The magnetization curve of the spin-½ Heisenberg J₁–J₄ chain

Each site n ∈ ℤ has a spin Sₙ of length ½ (ħ = 1), and

H = H₀ − h Sᶻ_total, with H₀ = Σₙ [Sₙ·Sₙ₊₁ + 1.5 Sₙ·Sₙ₊₄].

Bound M, the ground state's Sᶻ per site, for h ≥ 0.

Bounds on energies, M and h are rounded outwards (lower ones down, upper ones up). Widths come from the printed bounds.

Let e(h) be the ground-state energy per site. At h = 3.6, the translates of

K = 0.3 S₁·S₂ + 0.2 S₂·S₃ + 0.2 S₃·S₄ + 0.3 S₄·S₅ + 1.5 S₁·S₅ − 1.5 Sᶻ₁ − 0.2 Sᶻ₂ − 0.2 Sᶻ₃ − 0.2 Sᶻ₄ − 1.5 Sᶻ₅

add up to H. The lowest sectors of K begin at −1.234 for total Sᶻ = −½ (10 states), −1.4645 for ½ (10), −1.433 for 3/2 (5) and −1.175 for 5/2 (1). So e(3.6) ≥ −1.465.

Below, L ≤ e comes in the same way from clusters of up to eleven spins, with optimized weights. These are separate certificates, which are not printed, and L(3.6) = −1.336 improves on the bound from K. A matrix-product state with ⟨H₀⟩ ≤ ε and magnetization m (both rounded safely) gives e ≤ U = ε − hm, rounded up. Reversing all spins shows that M ≥ 0 for h > 0. A ground state at h is a trial state at h′, so (h′ − h)M ≤ U(h) − L(h′), and the best h′ on each side gives the last column. A cluster certificate proves M = 0.5 for h > 4.718.

h | ε | m | U | L | proved M
0 | −0.7848 | 0 | −0.7848 | −0.898 | within ±0.13
0.4 | −0.7828 | 0.0089 | −0.7863 | −0.903 | 0 to 0.16
0.8 | −0.7739 | 0.0236 | −0.7927 | −0.918 | 0 to 0.19
1.2 | −0.7176 | 0.0845 | −0.819 | −0.941 | 0 to 0.21
1.6 | −0.6711 | 0.1177 | −0.8594 | −0.977 | 0 to 0.24
2 | −0.6076 | 0.153 | −0.9136 | −1.029 | 0.007 to 0.27
2.4 | −0.5247 | 0.1907 | −0.9823 | −1.092 | 0.04 to 0.30
2.8 | −0.4184 | 0.2315 | −1.0666 | −1.158 | 0.07 to 0.34
3.2 | −0.275 | 0.2794 | −1.169 | −1.237 | 0.12 to 0.37
3.6 | −0.1276 | 0.3228 | −1.2896 | −1.336 | 0.16 to 0.40
4 | 0.0569 | 0.3713 | −1.4283 | −1.463 | 0.23 to 0.44
4.4 | 0.3007 | 0.4292 | −1.5877 | −1.604 | 0.31 to 0.47
4.8 | 0.625 | 0.5 | −1.775 | −1.775 | 0.5

The trial magnetization rises at every step of this grid until it saturates.

At h = 2.4, the rows 0.8 and 3.6 give (−0.918 + 0.9823)/1.6 ≤ M ≤ (−0.9823 + 1.336)/1.2. That interval depends on the cluster as follows. The row S₁…S₅ beats the −1.465 of K on the same cluster, because K has simple weights in place of the optimal ones.

cluster | L(0.8) | L(3.6) | M(2.4) | width, as a part of saturation | time
S₁…S₅ | −1.24 | −1.457 | 0 to 0.40 | 80% | 0.07 s
S₁…S₆ | −1.198 | −1.413 | 0 to 0.36 | 72% | 0.08 s
S₁…S₇ | −1.195 | −1.401 | 0 to 0.35 | 70% | 0.1 s
S₁…S₈ | −1.194 | −1.384 | 0 to 0.34 | 68% | 0.5 s
S₁…S₉ | −0.95 | −1.362 | 0.02 to 0.32 | 60% | 0.8 s
S₁…S₁₀ | −0.929 | −1.346 | 0.03 to 0.31 | 56% | 1 s
up to 11 spins | −0.918 | −1.336 | 0.04 to 0.30 | 52% | 4 s

The rounded table can't prove an exactly flat plateau, but it limits how wide one can be. A state of magnetization M has ⟨H₀⟩ ≥ L + hM for every row of the first table. To be a ground state it must lie at or below every trial energy, which is possible only between the fields listed here for chosen values of M.

M | ⟨H₀⟩ ≥ | lowest h | highest h
0 | −0.898 | 0 | (−0.6076 + 0.898)/0.153 ≤ 1.90
1/6 | −0.69134 | (−0.69134 + 0.7828)/(1/6 − 0.0089) ≥ 0.57 | (−0.1276 + 0.69134)/(0.3228 − 1/6) ≤ 3.62
1/4 | −0.436 | (−0.436 + 0.6711)/(0.25 − 0.1177) ≥ 1.77 | (0.0569 + 0.436)/(0.3713 − 0.25) ≤ 4.07